Spectral gap of a quantum graph with 14 vertices and 19 wires

The wires are AC, AG, AK, BK, EH, FL, HI, IM of length 1; AB, BD, CF, CJ, DE, DF, EG, GI, GJ, HK, JN of length 2. The Hamiltonian is −d²/dx², with ψ continuous and outgoing slopes that add up to zero at each vertex, so λ₁ = 0. Bound the gap λ₂. How far does it rise when two vertices are merged?

Bounds are rounded outwards (lower ones down, upper ones up). Percentages and ratios come from the printed bounds.

Cutting FL, IM or JN disconnects the graph, so rearrangement compares it only with an interval of the same length 30 (Nicaise): λ₂ ≥ π²/900 ≥ 0.0109.

From above, take ψ linear on each wire, with A = 0, B = −2, C = 2, D = −3, E = −3, F = −2, G = 1, H = −3, I = −2, J = 8, K = −2, L = −2, M = −2, N = 12.

wire | ℓ | ∫ψ′² | ∫ψ | ∫ψ²
AB | 2 | 2 | −2 | 8/3
AC | 1 | 4 | 1 | 4/3
AG | 1 | 1 | 1/2 | 1/3
AK | 1 | 4 | −1 | 4/3
BD | 2 | 1/2 | −5 | 38/3
BK | 1 | 0 | −2 | 4
CF | 2 | 8 | 0 | 8/3
CJ | 2 | 18 | 10 | 56
DE | 2 | 0 | −6 | 18
DF | 2 | 1/2 | −5 | 38/3
EG | 2 | 8 | −2 | 14/3
EH | 1 | 0 | −3 | 9
FL | 1 | 0 | −2 | 4
GI | 2 | 9/2 | −1 | 2
GJ | 2 | 49/2 | 9 | 146/3
HI | 1 | 1 | −5/2 | 19/3
HK | 2 | 1/2 | −5 | 38/3
IM | 1 | 0 | −2 | 4
JN | 2 | 8 | 20 | 608/3
all | 30 | 169/2 | 2 | 1217/3

With its mean removed, λ₂ ≤ (169/2)/(1217/3 − 2²/30) = 2535/12166 ≤ 0.2084.

On all such functions, ∫ψ′² − 0.18∫ψ² has the diagonal (3.2, 1.7, 1.7, 1.14, 1.7, 1.7, 2.08, 2.26, 2.26, 1.14, 2.26, 0.94, 0.94, 0.38) and the off-diagonals −1.03 for ℓ = 1 and −0.56 for ℓ = 2. Of its pivots 3.20, 1.60, 1.35, 0.941, 1.37, 1.01, 1.24, 1.17, 0.614, −0.971, 8.61, 0.322, 0.282, 0.063, one is negative, so these functions' gap exceeds 0.18. The rest of a general ψ vanishes at the vertices, adds its energy without a cross term, and costs at least π²/4. By Cauchy–Schwarz, 1/λ₂ ≤ 1/0.18 + 4/π², so λ₂ ≥ 0.1677. Dividing the wires into equal elements, the same two arguments give:

length | nodes | lower | upper | width/upper | time
1 | 25 | 0.1919 | 0.1958 | 2.0% | 2 ms
1/2 | 55 | 0.19246 | 0.19341 | 0.49% | 3 ms
1/4 | 115 | 0.19259 | 0.19283 | 0.12% | 10 ms
1/8 | 235 | 0.192622 | 0.192682 | 0.031% | 40 ms

On a wire of length ℓ, a solution of energy k² is fixed by its end values, which allows an exact count. The number of levels below k² is Σ⌊kℓ/π⌋ plus the number of negative Gaussian pivots of the vertex matrix with diagonal Σ cot kℓ and off-diagonals −1/sin kℓ.

Here every kℓ is below π, so only the pivots count.

k | pivots, A to N | count
0.4389 | 7.22, 3.56, 2.97, 2.01, 2.95, 2.03, 2.45, 2.10, −0.260, 37.9, 10.7, 0.612, 0.463, 1.4×10⁻⁶ | 1
0.43891 | 7.22, 3.56, 2.97, 2.01, 2.95, 2.03, 2.45, 2.10, −0.261, 37.7, 10.7, 0.612, 0.463, −6.0×10⁻⁵ | 2

The count alone gives 0.1926332 ≤ λ₂ ≤ 0.1926420, and its lower bound is 18 times the first one.

Merging is one constraint, so the new gap lies between λ₂ and λ₃. The same count gives λ₃ ≤ 0.2239, and is repeated for seven of the 91 pairs, starting where the trial ψ differs most.

merged | trial ψ at its vertices | new λ₂ ≥ | new λ₂ ≤ | change of midpoint
D with N | −3, 12 | 0.22218 | 0.22219 | +15%
H with J | −3, 8 | 0.21877 | 0.21878 | +14%
C with H | 2, −3 | 0.20051 | 0.20052 | +4.1%
A with H | 0, −3 | 0.19780 | 0.19781 | +2.7%
A with M | 0, −2 | 0.19441 | 0.19442 | +0.92%
E with K | −3, −2 | 0.19324 | 0.19325 | +0.32%
D with E | −3, −3 | 0.19313 | 0.19314 | +0.26%

Among these, the largest rise is 15%, for D with N.